C₂¹¹⁺ at a bond length of 4, lowest πg state: a lower bound from the local energy, built term by term

An electron moves around two fixed nuclei on the z axis: A, of charge 6, at z = −2, and B, of charge 6, at z = 2. Its distances are a from A and b from B. E is the lowest level with angular momentum 1 about the z axis that is odd in z. In atomic units, without the constant Coulomb energy between A and B,
  H = −∇²/2 + V, with V = −6/a − 6/b.
A large variational calculation gives E ≈ −5.99023 (computed), and the continuum for this symmetry starts at 0. The task is to prove a lower bound without a basis set.

Use the prolate spheroidal coordinates λ = (a + b)/4 and μ = (a − b)/4, and let p = λ² − μ², so that λ ≥ 1, −1 ≤ μ ≤ 1 and V = −6λ/p. The lowest state is unique and has no nodes beyond those that its symmetry forces, so it is χ times a function of λ and μ that is even in μ, where χ = (x + iy)z. As ∇²χ = 0, ∇²(χf) = χΔf, where Δf = ∇²f + 2∇χ·∇f/χ. Then
  |∇λ|² = (λ² − 1)/(4p), |∇μ|² = (1 − μ²)/(4p), ∇λ·∇μ = 0, Δλ = 3λ/(2p) − 1/(2λp), Δμ = 1/(2μp) − 3μ/(2p).

The local energy of φ = χ exp(−S) is
  W = Hφ/φ = V + ΔS/2 − |∇S|²/2.
For any state ψ of this form, integration by parts gives ⟨ψ|H − W|ψ⟩ = ∫|∇ψ − ψ∇φ/φ|²/2 ≥ 0, so E ≥ inf W (Barta's inequality). Here S must be finite inside the region. It may have cusps, but no kink across a surface, which would add a delta function to W. W is concave in the coefficients of S, so optimizing them is a convex problem with one constraint for each configuration, and only a few constraints are active. Adding a multiple of f to S changes W at the rate Δf/2 − ∇S·∇f. It can raise the best bound by at most its coefficient times the sum of these rates, weighted by the active constraints' Lagrange multipliers. Limits are for ε → 0⁺. Where W diverges, the constraint is that its leading coefficient is not negative, and the rates are those of that coefficient. The rates use the printed coefficients. Multipliers and optimized values are only computed. The multipliers add up to 1, apart from those where W diverges, and negligible ones are left out. “Proved” means that W ≥ the bound, with its denominators cleared, was verified rigorously for all configurations by Bernstein subdivision. Proved bounds are rounded down, and the gaps and their percentages come from the bounds and E as printed.

Start with S = αλ, for which
  W = −α/(4λp) − α²(λ² − 1)/(8p) + 3(α − 8)λ/(4p).
With α = 12, E ≥ −18 is proved, which leaves a gap of 12 to the computed E.
At the optimum, the active constraints are:
  (1) λ = 1/ε + 1, μ = 0 (far away, in the midplane): W → −α²/8, multiplier 1
  (2) λ = 1 + ε, μ = 1 (at B): εW → α/4 − 3, multiplier 12

Each new term comes from a scan of simple ones, with constants sized from the variational wave function. Every candidate in turn is added, with all the coefficients roughly optimized, and one is picked by how much of the gap it closes, with a penalty for a long Δf. The other candidates shown are sampled afterwards, favouring those that gain, but leaving out any that beat it or nearly tie. Pairs of the candidates shown are tried too, though some may be skipped. A pair is kept only if it looks clearly better than those tried that include the term picked and have no tiny coefficient. The search also tries dropping a term that it added earlier, or changing any constant in it. These tries are reported only when they are adopted.

Round 1. About 19 candidates are tried for a term βf, including these:
  f = λμ², Δf = (3λ − μ²/λ − 4λμ²)/(2p).
  f = 1/λ, Δf = −1/(λp).
  f = μ², Δf = (3 − 7μ²)/(2p).
  f = ln(1 + λ + μ) + ln(1 + λ − μ), Δf = (−2/(λ(1 + λ + μ)) + 2/(μ(1 + λ + μ)) + 6(λ − μ)/(1 + λ + μ) + (μ² − λ²)/(1 + λ + μ)² − 2/(λ(1 + λ − μ)) − 2/(μ(1 + λ − μ)) + 6(λ + μ)/(1 + λ − μ) + (μ² − λ²)/(1 + λ − μ)²)/(4p).
  f = 1/λ², Δf = −(1/λ⁴ + 3/λ²)/(2p).
With all the coefficients optimized again:
  f | rates at (1), (2) | weighted sum | best β | bound
  λμ² | 0, −0.25 | −3 | −3.6 | −9.4
  1/λ | 0, −0.25 | −3 | −0.97 | −15.4
  μ² | 0, −0.5 | −6 | −2.7 | −6.4
  ln(1 + λ + μ) + ln(1 + λ − μ) | 0, 0.5 | 6 | 11 | −6.8
  1/λ² | 0, −0.5 | −6 | −0.52 | −15.5
Keep μ², so that S = αλ + βμ².
With β = −2.7 and α = 7.13, E ≥ −6.41 is proved, which leaves a gap of 0.42.
At the optimum, the active constraints are:
  (1) λ = 6, μ = 0.9 (10 from B): multiplier 0.54
  (2) λ = 1, μ = 0.86 (between A and B, 0.28 from B): W = −0.3698β² + 1250α/651 − 5443β/2604 − 5000/217, multiplier 0.46
Constraint (2) lies on λ = 1, where
  W = β/4 − β²μ²/2 + (α + β − 12)/(2(1 − μ²)) − 3βμ²/(2(1 − μ²)).

Round 2. About 16 candidates are tried for a term γf, including these:
  f = λμ².
  f = 1/λ.
  f = ln(0.5 + λ²), Δf = (2(7λ² − 3)/(0.5 + λ²) + 4(λ² − λ⁴)/(0.5 + λ²)²)/(4p).
One more from the sample is left out, because its weighted sum of rates is unreliable.
With all the coefficients optimized again:
  f | rates at (1), (2) | weighted sum | best γ | bound
  λμ² | −1.38, 1.33 | −0.13 | no gain (meaning under about 1% of what is left to gain)
  1/λ | 0.047, −1.9 | −0.85 | −0.31 | −6.17
  ln(0.5 + λ²) | −0.55, 2.6 | 0.90 | 0.91 | −6.18
Keep 1/λ, so that S = αλ + βμ² + γ/λ.
With γ = −0.3, β = −2.6 and α = 6.96, E ≥ −6.181 is proved, which leaves a gap of 0.19.
At the optimum, the active constraints are:
  (1) λ = 1.146, μ = 0.85 (0.59 from B): multiplier 0.62
  (2) λ = 1.114, μ = 0.85 (0.53 from B): multiplier 0.23
  (3) λ = 1.857, μ = 0.85 (2.0 from B): multiplier 0.15

Round 3. About 9 candidates are tried for a term δf, including these:
  f = ln(λ² + μ²), Δf = (2 + 5λ² + 5μ²)/(2(λ² + μ²)²).
  f = 1/(1.3 + μ) + 1/(1.3 − μ), Δf = −39000(169 − 361μ² + 100μ⁴)/((100μ² − 169)³(λ² − μ²)).
  f = μ²/(1 + λ), Δf = (3λ + μ² − 9λμ²)/(2λ(1 + λ)(λ² − μ²)).
  f = 1/(2 + μ) + 1/(2 − μ), Δf = −6(4 − 9μ² + μ⁴)/((λ² − μ²)(μ² − 4)³).
  f = λμ².
  f = ln(0.5 + λ + μ) + ln(0.5 + λ − μ), Δf = (−2/(λ(0.5 + λ + μ)) + 2/(μ(0.5 + λ + μ)) + 6(λ − μ)/(0.5 + λ + μ) + (μ² − λ²)/(0.5 + λ + μ)² − 2/(λ(0.5 + λ − μ)) − 2/(μ(0.5 + λ − μ)) + 6(λ + μ)/(0.5 + λ − μ) + (μ² − λ²)/(0.5 + λ − μ)²)/(4p).
With all the coefficients optimized again:
  f | rates at (1), (2), (3) | weighted sum | best δ | bound
  ln(λ² + μ²) | 0.0951, 0.329, −1.03 | −0.020 | no gain
  1/(1.3 + μ) + 1/(1.3 − μ) | 1.0, 1.1, 0.22 | 0.91 | 0.099 | −6.094
  μ²/(1 + λ) | −0.00565, −0.0401, 0.107 | 0.0033 | no gain
  1/(2 + μ) + 1/(2 − μ) | 0.043, 0.049, 0.0093 | 0.039 | 3.7 | −6.053
  λμ² | 0.11, 0.26, −0.81 | 0.0065 | no gain
  ln(0.5 + λ + μ) + ln(0.5 + λ − μ) | 0.0554, 0.415, −1.16 | −0.044 | −0.14 | −6.169
Keep 1/(2 + μ) + 1/(2 − μ), so that S = αλ + βμ² + γ/λ + δ(1/(2 + μ) + 1/(2 − μ)).
With δ = 3.8, γ = −0.3, β = −4.105 and α = 6.87, E ≥ −6.055 is proved, which leaves a gap of 0.065.
At the optimum, the active constraints are:
  (1) λ = 1.131, μ = 0.8 (0.66 from B): multiplier 0.72
  (2) λ = 1.7, μ = 0.8 (1.8 from B): multiplier 0.18
  (3) λ = 1.144, μ = 1 (on the axis, 0.29 from B): multiplier 0.1
Constraint (3) lies on μ = 1, where
  W = γ/(4λ³) + γ/(4λ³(λ² − 1)) − (α + 3γ)/(4λ(λ² − 1)) − (9β + 4δ)/(9(λ² − 1)) + 3(α − 8)λ/(4(λ² − 1)) − (α − γ/λ²)²/8.

Round 4. About 8 candidates are tried for a term ηf, including these:
  f = 1/(1.3 + μ) + 1/(1.3 − μ).
  f = μ²/(3 + λ), Δf = (2(3 − 7μ²)/(3 + λ) + 2μ²/(λ(3 + λ)²) − 6λμ²/(3 + λ)² + 2μ²(λ² − 1)/(3 + λ)³)/(4p).
  f = μ²/(1 + λ).
  f = ln(λ² + μ²).
With all the coefficients optimized again:
  f | rates at (1), (2), (3) | weighted sum | best η | bound
  1/(1.3 + μ) + 1/(1.3 − μ) | 1.8, 0.51, −18 | −0.41 | −0.19 | −6.014
  μ²/(3 + λ) | 0.0939, 0.0543, −0.795 | −0.0021 | no gain
  μ²/(1 + λ) | 0.173, 0.135, −1.55 | −0.0061 | no gain
  ln(λ² + μ²) | 0.391, −0.936, −1.12 | 0.0010 | no gain
Keep 1/(1.3 + μ) + 1/(1.3 − μ), so that S = αλ + βμ² + γ/λ + δ(1/(2 + μ) + 1/(2 − μ)) + η(1/(1.3 + μ) + 1/(1.3 − μ)).
With η = −0.2, δ = 10, γ = −0.3, β = −5.871 and α = 6.844, E ≥ −6.015 is proved, which leaves a gap of 0.025.

In all, S = 6.844λ − 5.871μ² − 0.3/λ + 10(1/(2 + μ) + 1/(2 − μ)) − 0.2(1/(1.3 + μ) + 1/(1.3 − μ))
gives E ≥ −6.015. The gap is 0.21% of the first one, and 0.41% of the binding energy. Optimized, all the terms give −6.014, and leaving out one that was added earlier would give:
  without μ²: −6.21
  without 1/λ: −6.22
  without 1/(2 + μ) + 1/(2 − μ): −6.094